Density-matrix bounds for HNNHNH as the N1–N2 bond stretches, (4e, 4o)

The model geometry is planar C2v, with these bond lengths in Å: N1–N2, N2–N3 1.27; N1–H1, N3–H3 1.02; N2–H2 1.02. Angles: N3–N2–N1 136°, H1–N1–N2 107°. Dihedral: N3–N2–N1–H1 0°. From there N1–N2 is set to r = 1.1, 1.27, 1.5, 1.8, 2.2, 2.5 and 3.2 Å, the pieces moving rigidly. At each point H is the Coulomb Hamiltonian of 4 electrons in the 4 natural orbitals of a ¹A′ CASSCF/def2-SVP solution, with 10 inner orbitals (9 a′, 1 a″) kept full. This finite model is defined by its integrals in double precision, and its lower bounds say nothing about the continuum.

Orbitals at 1.27 Å (Cs labels; main atomic weights):
1 (a′): σ(N1–N2); N1 2p 46%, N2 2p 38%
2 (a″): mixed π; N1 2p 61%, N3 2p 31%
3 (a″): π*(N–N); N2 2p 35%, N1 2p 35%
4 (a′): σ*(N1–N2); N1 2p 38%, N2 2p 25%, N2 2s 19%

E(r) is H's lowest singlet eigenvalue, in millihartree (mEh) from −164.836 hartree. The correlation energy will mean its depth below the restricted Hartree–Fock solution of H that is reached from Φ, the closed-shell determinant of these orbitals with most weight in that state. How do the lower bounds hold up along this path, and do MP2 or coupled cluster fall below them?

Energy bounds are rounded outwards (lower ones down, upper ones up), and MP2, CCSD and CCSD(T) energies towards E. The bounds' gaps, and the percentages that follow, come from the printed numbers, and are rounded up where marked ≤.

⟨H⟩ is linear in the one- and two-electron density matrices (the moments), so its minimum under conditions that every state obeys is a lower bound, here certified in interval arithmetic. The minimizing moments are called the optimum. With annihilators a, occupations n = a†a and their total N, ⟨B†B⟩ ≥ 0 for any linear combination B of monomials aa (D), a†a† (Q) or a†a (G). For aaa (T1) or a†aa (T2), the three-electron terms cancel in ⟨B†B + BB†⟩ ≥ 0. The moments are spin-invariant, and obey the sum rules ⟨X(N − 4)⟩ = ⟨XS_z⟩ = 0 for X = 1 or a†a.

Full CI gives the trial state Ψ (¹A′), which is numerically exact, so the gaps below are the lower bounds' own slack.
r | natural occupations | weight of Φ | correlation energy | E ≤
1.1 Å | 1.99 1.95 0.05 0.01 | 0.97 | 54.3 | −17.388
1.27 Å | 1.98 1.89 0.11 0.02 | 0.93 | 72.3 | −73.403
1.5 Å | 1.96 1.80 0.20 0.04 | 0.88 | 96.7 | −42.493
1.8 Å | 1.88 1.70 0.30 0.12 | 0.81 | 101 | 26.522
2.2 Å | 1.62 1.39 0.60 0.39 | 0.57 | 64.8 | 81.268
2.5 Å | 1.36 1.15 0.85 0.64 | 0.37 | 61.2 | 92.479
3.2 Å | 1.10 1.02 0.98 0.90 | 0.22 | 52.9 | 95.527

Lower bounds, with each gap as a share of the correlation energy:
r | DQ | DQG | DQG+T1 | DQG+T1+T2
1.1 Å | −120.3 (190%) | −18.443 (1.9%) | −17.719 (0.61%) | −17.391 (0.0055%)
1.27 Å | −204.6 (181%) | −75.89 (3.4%) | −73.990 (0.81%) | −73.451 (0.066%)
1.5 Å | −254 (219%) | −47.43 (5.1%) | −43.797 (1.3%) | −42.767 (0.28%)
1.8 Å | −342 (365%) | 17.98 (8.5%) | 24.13 (2.4%) | 25.740 (0.77%)
2.2 Å | −477 (862%) | 75.01 (9.7%) | 79.913 (2.1%) | 80.664 (0.93%)
2.5 Å | −542 (1037%) | 89.09 (5.5%) | 92.222 (0.42%) | 92.361 (0.19%)
3.2 Å | −630 (1372%) | 95.103 (0.80%) | 95.524 (0.0057%) | 95.525 (≤ 0.0038%)
mean seconds | 0.02 | 0.03 | 0.04 | 0.09

Next is the DQG optimum, uncertified. An eigenvalue is the least value of a condition's mean square over B with coefficients of norm 1 (– if above −10⁻⁵).
r | DQG gap | largest difference from Ψ's occupations | T1 eigenvalue | T2 eigenvalue | gap closed by T1
1.1 Å | 1.055 | 0.0028 | −0.0012 | −0.0019 | 69%
1.27 Å | 2.487 | 0.0056 | −0.0036 | −0.0053 | 76%
1.5 Å | 4.937 | 0.0068 | −0.0089 | −0.014 | 74%
1.8 Å | 8.542 | 0.013 | −0.023 | −0.037 | 72%
2.2 Å | 6.258 | 0.082 | −0.040 | −0.071 | 78%
2.5 Å | 3.389 | 0.037 | −0.056 | −0.096 | 92%
3.2 Å | 0.424 | 0.027 | −0.070 | −0.11 | 99.3%

At 1.27 Å, Ψ has the leading weights |2200⟩ 0.934, |2020⟩ 0.052, |1111⟩ 0.0082 (digits are occupations of that point's natural orbitals, in order). The DQG optimum violates T1, for example on orbitals 2 [mixed π], 3 [π*(N–N)] and 4 [σ*(N1–N2)]. Take B₁ = a₄↑a₃↑a₂↓ and B₂ = a₄↓a₃↑a₂↑ (braces are anticommutators).
rounded mean of | Ψ | DQG
{B₁†, B₁} = n₂↓n₃↑n₄↑ + (1−n₂↓)(1−n₃↑)(1−n₄↑) = 1 − n₂↓ − n₃↑ − n₄↑ + n₂↓n₃↑ + n₂↓n₄↑ + n₃↑n₄↑ | 0.0023 | 0.0009
{B₂†, B₂} = n₂↑n₃↑n₄↓ + (1−n₂↑)(1−n₃↑)(1−n₄↓) | 0.0006 | 0.0000
{B₁†, B₂} = [n₃↑ + (1−n₃↑)]a†₂↓a†₄↑a₄↓a₂↑ = a†₂↓a†₄↑a₄↓a₂↑ | 0.0012 | 0.0018
For B = B₁ − B₂, the last column gives ⟨B†B + BB†⟩ = 0.0009 + 0.0000 − 2×0.0018 = −0.0027, against 0.0005 in Ψ. Alone, this 2×2 block gives E ≥ −75.67, closing 8.8% of the gap.

At 1.8 Å, where the DQG gap is largest in mEh, Ψ has the leading weights |2200⟩ 0.807, |2020⟩ 0.116, |1111⟩ 0.031. The DQG optimum violates T1, for example on orbitals 2 [mixed π], 3 [π*(N–N)] and 4 [σ*(N1–N2)]. Take B₁ = a₄↓a₃↑a₂↑ and B₂ = a₄↑a₃↑a₂↓.
rounded mean of | Ψ | DQG
{B₁†, B₁} = n₂↑n₃↑n₄↓ + (1−n₂↑)(1−n₃↑)(1−n₄↓) = 1 − n₂↑ − n₃↑ − n₄↓ + n₂↑n₃↑ + n₂↑n₄↓ + n₃↑n₄↓ | 0.007 | 0.001
{B₂†, B₂} = n₂↓n₃↑n₄↑ + (1−n₂↓)(1−n₃↑)(1−n₄↑) | 0.004 | −0.003
{B₁†, B₂} = [n₃↑ + (1−n₃↑)]a†₂↑a†₄↓a₄↑a₂↓ = a†₂↑a†₄↓a₄↑a₂↓ | 0.005 | 0.011
The last column's −0.003 for B₂ is already impossible, and the cross term makes it worse. For B = B₁ − B₂, ⟨B†B + BB†⟩ = 0.001 − 0.003 − 2×0.011 = −0.024, against 0.001 in Ψ. Alone, this 2×2 block gives E ≥ 18.87, closing 10% of the gap.

At 3.2 Å, Ψ has the leading weights |1111⟩ 0.243, |2200⟩ 0.224, |2020⟩ 0.206. The DQG optimum violates T1, for example on orbitals 1 [σ(N1–N2)], 2 [mixed π], 3 [π*(N–N)] and 4 [σ*(N1–N2)]. Take B₁ = a₃↓a₃↑a₁↑ and B₂ = a₄↓a₃↑a₂↑.
rounded mean of | Ψ | DQG
{B₁†, B₁} = n₁↑n₃↑n₃↓ + (1−n₁↑)(1−n₃↑)(1−n₃↓) = 1 − n₁↑ − n₃↑ − n₃↓ + n₁↑n₃↑ + n₁↑n₃↓ + n₃↑n₃↓ | 0.371 | 0.493
{B₂†, B₂} = n₂↑n₃↑n₄↓ + (1−n₂↑)(1−n₃↑)(1−n₄↓) | 0.162 | 0.010
{B₁†, B₂} = [n₃↑ + (1−n₃↑)]a†₁↑a†₃↓a₄↓a₂↑ = a†₁↑a†₃↓a₄↓a₂↑ | −0.245 | −0.172
In the last column the cross term's size exceeds the Cauchy–Schwarz limit √(0.493×0.010) = 0.070. For B = B₁ + 2B₂, ⟨B†B + BB†⟩ = 0.493 + 4×0.010 − 4×0.172 = −0.155, against 0.039 in Ψ. Alone, this 2×2 block, the better of two tried, gives E ≥ 95.185, closing 19% of the gap.

MP2, CCSD (iterated from the CISD amplitudes) and CCSD(T) are floating-point values for the same H, on the restricted Hartree–Fock solution that Φ relaxes to. A – means that the method was not run, the reference being too poor, or did not converge.
r | HOMO–LUMO gap (hartree) | MP2 | CCSD | CCSD(T)
1.1 Å | 0.85 | −6.5 | −17.247 | −17.281
1.27 Å | 0.56 | −56.3 | −72.72 | −73.08
1.5 Å | 0.45 | −15.5 | −38.9 | −41.80
1.8 Å | 0.40 | 88.2 | 42.3 | 28.39
2.2 Å | 0.45 | 141.6 | 94.2 | 87.9
2.5 Å | 0.48 | 151.4 | – | –
3.2 Å | 0.51 | 146.6 | – | –
All the values shown lie above the upper bounds, and so above E.

One point's lower bound and another's upper bound enclose E(3.2 Å) − E(1.27 Å), which the trial energies put at 168.93.
conditions | at least | at most | width over that
DQG | 95.103 − (−73.403) = 168.506 | 95.527 − (−75.89) = 171.417 | 1.7%
DQG+T1 | 95.524 − (−73.403) = 168.927 | 95.527 − (−73.990) = 169.517 | 0.35%
DQG+T1+T2 | 95.525 − (−73.403) = 168.928 | 95.527 − (−73.451) = 168.978 | 0.030%
DQG proves that 1.27 Å is the lowest of these points in this orbital space, whereas DQ cannot rule out 1.1 Å, 1.5 Å, 1.8 Å, 2.2 Å, 2.5 Å or 3.2 Å.